Building the Kantorovich potential of four electrons on 8 sites of a square lattice

A finite lattice model has four electrons, at most two per site. The sites are A (0,0), B (1,0), C (2,0), D (0,1), E (1,1), F (3,1), G (1,2), H (3,2):

  A B C
  D E   F
    G   H

The Coulomb pair energy 100/r is rounded to w = 100, 71, 50, 45, 35, 33, 32, 28 at squared distances r² = 1, 2, 4, 5, 8, 9, 10, 13. A pair on one site has w = 300. The mean occupations are ρ = A 0.55, B 0.35, C 0.2, D 0.9, E 0.55, F 0.2, G 0.9, H 0.35. A plan is a mixture of configurations (lists of occupied sites) with these means, and V is the least mean repulsion of any plan. No quantum state with these occupations has less.

The pair energies are
    A   B   C   D   E   F   G   H
A 300 100  50 100  71  32  45  28
B     300 100  71 100  45  50  35
C         300  45  71  71  45  45
D             300 100  33  71  32
E                 300  50 100  45
F                     300  45 100
G                         300  50
H                             300

Given any potential u on the sites, call a configuration's repulsion minus its sum of u its net energy. If c is the lowest of the 266 net energies, averaging gives V ≥ c + Σ u_i ρ_i. Start from u = 0. The lowest configuration is ACGH, so V ≥ c = 50 + 45 + 28 + 45 + 45 + 50 = 263.

If every lowest configuration has at most k electrons in a set S, but ρ(S) > k, raising u on S by δ gains δ(ρ(S) − k), until a fuller configuration ties. Each step scans many sets for an S with a large gain. It lists the configurations that are lowest, then one that ties with them soonest and its present net energy. A site written twice counts double, and is raised by 2δ.
1. S = ADEG has ρ = 2.9 but gets 2 from ACGH. ADFG has 3 there, at 326, so δ = 63. Now u = (63, 0, 0, 63, 63, 0, 63, 0), c = 137, V ≥ 319.7.
2. S = BDE has ρ = 1.8 but gets at most 1 from ACGH, ADFG, ADGH. BDGH has 2 there, at 309 − 63 − 63 = 183, so δ = 46. Now u = (63, 46, 0, 109, 109, 0, 63, 0), c = 91, V ≥ 356.5.
3. S = CDEG has ρ = 2.55 but gets 2 from ADFG, ADGH, BDGH. CDGH has 3 there, at 288 − 109 − 63 = 116, so δ = 25. Now u = (63, 46, 25, 134, 134, 0, 88, 0), c = 41, V ≥ 370.25.
4. S = ABDEG has ρ = 3.25 but gets at most 3 from ADFG, ADGH, BDGH, CDGH. ADEG has 4 there, at 487 − 63 − 134 − 134 − 88 = 68, so δ = 27. Now u = (90, 73, 25, 161, 161, 0, 115, 0), c = −40, V ≥ 377.
5. S = ABCEFGH has ρ = 3.1 but gets 3 from ADEG, ADFG, ADGH, BDGH. AEGH has 4 there, at 339 − 90 − 161 − 115 = −27, so δ = 13. Now u = (103, 86, 38, 161, 174, 13, 128, 13), c = −79, V ≥ 378.3.
6. S = C has ρ = 0.2 but gets none from ADEG, ADFG, ADGH, AEGH, BDGH. ACDG has 1 there, at 356 − 103 − 38 − 161 − 128 = −74, so δ = 5. Now u = (103, 86, 43, 161, 174, 13, 128, 13), c = −79, V ≥ 379.3.
7. S = BCEF has ρ = 1.3 but gets at most 1 from ACDG, ADEG, ADFG, ADGH, AEGH, BDGH. DEFG has 2 there, at 399 − 161 − 174 − 13 − 128 = −77, so δ = 2. Now u = (103, 88, 45, 161, 176, 15, 128, 13), c = −81, V ≥ 379.9.
8. S = ABCDEFH has ρ = 3.1 but gets 3 from ACDG, ADEG, ADFG, AEGH, BDGH, DEFG. ADEH has 4 there, at 376 − 103 − 161 − 176 − 13 = −77, so δ = 4. Now u = (107, 92, 49, 165, 180, 19, 128, 17), c = −93, V ≥ 380.3.
9. S = BCE has ρ = 1.1 but gets at most 1 from ACDG, ADEG, ADEH, ADFG, AEGH, BDGH, DEFG. CDEG has 2 there, at 432 − 49 − 165 − 180 − 128 = −90, so δ = 3. Now u = (107, 95, 52, 165, 183, 19, 128, 17), c = −96, V ≥ 380.6.
10. S = ABF has ρ = 1.1 but gets at most 1 from ACDG, ADEG, ADEH, AEGH, BDGH, CDEG, DEFG. AEFG has 2 there, at 343 − 107 − 183 − 19 − 128 = −94, so δ = 2. Now u = (109, 97, 52, 165, 183, 21, 128, 17), c = −98, V ≥ 380.8.
11. S = BCE has ρ = 1.1 but gets 1 from ACDG, ADEG, ADEH, AEFG, AEGH, BDGH, DEFG. CDEG has 2 there, at 432 − 52 − 165 − 183 − 128 = −96, so δ = 2. Now u = (109, 99, 54, 165, 185, 21, 128, 17), c = −100, V ≥ 381.
12. S = ABBCDEF has ρ = 3.1 but gets at most 3 from ACDG, ADEG, ADEH, AEFG, AEGH, BDGH, CDEG, DEFG. BDFG has 4 there, at 315 − 99 − 165 − 21 − 128 = −98, so δ = 2. Now u = (111, 103, 56, 167, 187, 23, 128, 17), c = −106, V ≥ 381.2.

The lowest configurations can now be mixed into ρ, and such a plan attains the bound:
probability | configuration | repulsion | sum of u
0.25 | ADEG | 100 + 71 + 45 + 100 + 71 + 100 = 487 | 593
0.25 | BDGH | 71 + 50 + 35 + 71 + 32 + 50 = 309 | 415
0.1 | ACDG | 50 + 100 + 45 + 45 + 45 + 71 = 356 | 462
0.1 | ADEH | 100 + 71 + 28 + 100 + 32 + 45 = 376 | 482
0.1 | AEFG | 71 + 32 + 45 + 50 + 100 + 45 = 343 | 449
0.1 | BDFG | 71 + 45 + 50 + 33 + 71 + 45 = 315 | 421
0.1 | CDEG | 45 + 71 + 45 + 100 + 71 + 100 = 432 | 538
Hence V = 0.25·487 + 0.25·309 + 0.1·356 + 0.1·376 + 0.1·343 + 0.1·315 + 0.1·432 = 381.2, which is 447.56 below the mean field, ½Σ_ij w_ij ρ_i ρ_j ≈ 828.76. Relative to that 447.56, the gap was 26% initially, 2.4% after step 3, 0.42% after step 6, 0.13% after step 9 and 0.045% after step 11.

Other starting points would have given:
trial potential | u, rounded | lowest | V ≥ | gap
the Hartree potential Σ_j w_ij ρ_j | 396, 365, 273, 496, 459, 240, 467, 260 | ADEG | 327.3 | 12%
the Fermi–Amaldi potential, 3/4 of Σ_j w_ij ρ_j | 297, 274, 204, 372, 344, 180, 350, 195 | ADGH | 355.3 | 5.8%
the potential of ρ less the one unit of charge nearest the site (its own first) | 186, 195, 146, 216, 249, 119, 187, 113 | BDFG, BDGH | 360.75 | 4.6%